Chiral Rabi model with a Kerr term: lowest level of a sector

A doublet (σz = ±1, σ₊ = σ₋† = |↑⟩⟨↓|) couples to untruncated oscillators a and b. In units of a's quantum,
H = a†a + b†b + σz + 0.5a†²a² + 0.6(aσ₊ + a†σ₋) + 0.6(b†σ₊ + bσ₋).
Enclose the lowest energy E among the states that H connects to |0,0,↑⟩ (no quanta in a, none in b).

Bounds are rounded outwards (lower ones down, upper ones up). Gaps, misses and percentage errors come from the printed numbers.

bσ₋ annihilates |0,0,↑⟩, and a†σ₋ and b†σ₊ alternately generate |0,0,↑⟩, |1,0,↓⟩, |1,1,↑⟩, |2,1,↓⟩, |2,2,↑⟩, …. In this chain d(n) = ⟨n|H|n⟩ and β(n) = ⟨n−1|H|n⟩², counting sites from 0.
|j,j,↑⟩: d(2j) = j + j + 1 + 0.5j(j−1) = 0.5j² + 1.5j + 1, β(2j) = 0.36j.
|j+1,j,↓⟩: d(2j+1) = (j+1) + j − 1 + 0.5j(j+1) = 0.5j² + 2.5j, β(2j+1) = 0.36(j+1).
Thus d = 1, 0, 3, 3, 6, 7, 10, 12, … and β = 0, 0.36, 0.36, 0.72, 0.72, 1.08, 1.08, 1.44, ….

For any weight q > 0, a link can lower the energy by at most qψ(n)² + (β/q)ψ(n−1)², by a completed square. So H ≥ diag R, with R(n) = d(n) − q(n) − β(n+1)/q(n+1) and q(0) = 0. The weights q(2j) = 2j and q(2j+1) = 0.25(j+1) give
R(2j) = 0.5j² + 1.5j + 1 − 2j − 1.44 = 0.5j² − 0.5j − 0.44,
R(2j+1) = 0.5j² + 2.5j − 0.25(j+1) − 0.18 = 0.5j² + 2.25j − 0.43.
So R = −0.44, −0.43, −0.44, 2.32, 0.56, … and E ≥ R(0) = −0.44.

Now keep sites 0 to 3 exact. For the tail, q(2j) = 3j and q(2j+1) = 1.6(j+1) give
R(2j) = 0.5j² + 1.5j + 1 − 3j − 0.225 = 0.5j² − 1.5j + 0.775,
R(2j+1) = 0.5j² + 2.5j − 1.6(j+1) − 0.12 = 0.5j² + 0.9j − 1.72.
Beyond site 3, R(n) ≥ R(4) = −0.225 ≥ x = −0.377, so there the pivots of H − x, eliminated inwards by p(n) = d(n) − x − β(n+1)/p(n+1), are at least q(n). From q(4) = 6, rounding down:
p(3): 3.377 − 0.72/6 → 3.257
p(2): 3.377 − 0.72/3.257 → 3.155
p(1): 0.377 − 0.36/3.155 → 0.262
p(0): 1.377 − 0.36/0.262 → 0.002
All are positive, so E ≥ −0.377. The state ψ = (9, −20, 4, −1) has Σψ² = 498 and Σdψ² = 81 + 48 + 3 = 132, and the links subtract 2(180√0.36 + 80√0.36 + 4√0.72) ≥ 318.78, so ⟨H⟩ ≤ (132 − 318.78)/498 ≤ −0.375.

The coupling lowers the level by S = d(1) − E ≈ 0.376. Each row is a separate certificate, whose pivots keep more digits than the worked ones.
last site kept | lower (pivots) | upper (chain cut there) | gap/S | time
1 | −0.381 | −0.281 | 0.27 | 3 ms
2 | −0.3759 | −0.3696 | 0.017 | 3 ms
3 | −0.37579 | −0.37555 | 6.4e-4 | 3 ms
4 | −0.3757803 | −0.3757720 | 2.2e-5 | 3 ms
5 | −0.375777411 | −0.375777320 | 2.4e-7 | 3 ms

The bound −0.44 misses by 17% of S, of which 21% is ⟨R⟩ − R(0) and 79% the dropped squares. Uncertified, ⟨a†a⟩ ≈ 0.847, ⟨b†b⟩ ≈ 0.0315 and ⟨σz⟩ ≈ −0.632.

Second-order perturbation theory about site 1 gives 0 − 0.36/1 − 0.36/3 ≈ −0.480, which is too low by 28% of S.

With the couplings scaled by λ, new round weights, and the miss and S taken from each row's upper bound:
λ | bound from the least R | E | its miss/S
0.25 | −0.03625 | [−0.02933, −0.02932] | 24%
0.5 | −0.1250 | [−0.1106, −0.1105] | 13%
1.5 | −0.855 | [−0.720, −0.719] | 19%
2 | −1.345 | [−1.114, −1.113] | 21%
3 | −2.496 | [−2.019, −2.018] | 24%